Lower bounds from smaller clusters, for charges (−1, −2, +5, −2) of masses (10, 5, 2, 1) in a plane

Four point charges move in a continuous plane, with H = Σ pᵢ²/2mᵢ + Σᵢ<ⱼ qᵢqⱼ/rᵢⱼ and ħ = 1. Particles 1 to 4 have charges −1, −2, +5, −2 and masses 10, 5, 2, 1. E is the bottom of the spectrum, at zero total momentum. Labels such as 13 name groups of particles. Bound E by splitting H.

Bounds are rounded outwards (lower ones down, upper ones up). Gaps, and percentages of them, come from the printed numbers.

If H is split into pieces, E is at least the sum of their ground energies. An attraction −g/r with kinetic energy νk²/2, where the momentum k is conjugate to the separation, has the ground energy −2g²/ν. An isolated pair has ν = 1/mᵢ + 1/mⱼ:
attracting pairs | g | ν | energy alone
13 | 5 | 0.6 | −250/3
23 | 10 | 0.7 | −285.7
34 | 10 | 1.5 | −400/3

Drop the repulsions (12, 14, 24) and divide each particle's kinetic energy equally among its attractions. Rounded down, the pairs get ν₁₃ = 4/15; ν₂₃ = 11/30; ν₃₄ = 7/6, so E ≥ −2[25/(4/15) + 100/(11/30) + 100/(7/6)] ≥ −904.4. Better, particle 3 gives 0.33 to 13 and 0.67 to 23. Then ν₁₃ = 0.265; ν₂₃ = 0.535; ν₃₄ = 1, and E ≥ −2[25/0.265 + 100/0.535 + 100/1] ≥ −762.6.

At zero total momentum p₁ can be eliminated, and any combination Σcₙpₙ with cⱼ − cᵢ = 1 (and c₁ = 0) is conjugate to the separation of i and j. A semidefinite program picks
k₁₃ = 0.646p₂ + p₃ + 0.606p₄, ν₁₃ = 0.39
k₂₃ = −0.463p₂ + 0.537p₃ + 0.066p₄, ν₂₃ = 0.634
k₃₄ = −0.03p₂ − 0.143p₃ + 0.857p₄, ν₃₄ = 1.297
To three decimals, Σνk² is 0.3p₂² + 0.599p₃² + 1.099p₄² + 0.2p₂·p₃ + 0.2p₂·p₄ + 0.2p₃·p₄, and twice the kinetic energy is 0.3p₂² + 0.6p₃² + 1.1p₄² + 0.2p₂·p₃ + 0.2p₂·p₄ + 0.2p₃·p₄. Unrounded, the latter minus the former is positive semidefinite. So E ≥ −2[25/0.39 + 100/0.634 + 100/1.297] ≥ −597.9.

A triple can also keep part of a repulsion. Each takes a positive part of the kinetic form, which fixes its three ν (rounded here, with their shares of the isolated values; the rest of each is spent in triples that lack that pair). Its energy is at least inf (hφ)/φ for its Hamiltonian h and any φ > 0 (Barta). Here log φ is a polynomial of 255 terms in compactified distances, and Bernstein expansions verify the infimum. With optimized shares:
123: potential −3.65/r₁₃ − 6.3/r₂₃ + 2/r₁₂, with ν₁₃ = 0.4127 (69%), ν₂₃ = 0.4468 (64%), ν₁₂ = 0.1561 (52%). Its pair 23 alone would have −177.7, and the triple is above −213.29.
134: potential −1.35/r₁₃ − 3.6/r₃₄ + 2/r₁₄, with ν₁₃ = 0.1266 (21%), ν₃₄ = 0.5697 (38%), ν₁₄ = 0.3370 (31%). Its pair 34 alone would have −45.50, and the triple is above −46.13.
234: potential −3.7/r₂₃ − 6.4/r₃₄ + 4/r₂₄, with ν₂₃ = 0.2471 (35%), ν₃₄ = 0.8590 (57%), ν₂₄ = 0.5513 (46%). Its pair 23 alone would have −110.8, and the triple is above −136.55.
So E ≥ −213.29 − 46.13 − 136.55 ≥ −396.0.

From above, 200 correlated Gaussians give E ≤ −384.6, in ball arithmetic. Relative to that energy:
pieces | E ≥ | gap | seconds
pairs, equal shares | −904.4 | 135% | –
pairs, tuned shares | −762.6 | 98% | –
pairs, mixed momenta | −597.9 | 55% | 0.03
triples | −396.0 | 3.0% | 140
Thus −396.0 ≤ E ≤ −384.6, from the row for triples. Triples close 95% of the gap that pairs leave.

The rest is uncertified. The triples' own trial energies add up to −392.7, so up to about 29% of their gap comes from bounding them, and the rest from the splitting. With the repulsions dropped, the best triples would give about −582. In the Gaussian state the repulsion is 55.2 (12), 26.6 (14) and 60.4 (24), or 67% of the pairs' gap of 213.3. Each triple's mean in that state exceeds its bound. The last column is the loss, relative to |E|, of the best splitting without that triple and its copies.
triple | mean | excess, over all copies | loss without it
123 | −209.75 | 3.54 | 20%
134 | −42.52 | 3.61 | 7.4%
234 | −132.35 | 4.20 | 20%

The relaxations' optimal ⟨1/r⟩, beside the Gaussian state's:
pairs | coupling | pairs' optimum | triples' optimum | Gaussians
12 | +2 | dropped | 27 | 27.6
13 | −5 | 51.3 | 34 | 33.4
14 | +2 | dropped | 12 | 13.3
23 | −10 | 63.1 | 56 | 56.5
24 | +4 | dropped | 15 | 15.1
34 | −10 | 30.8 | 19 | 17.9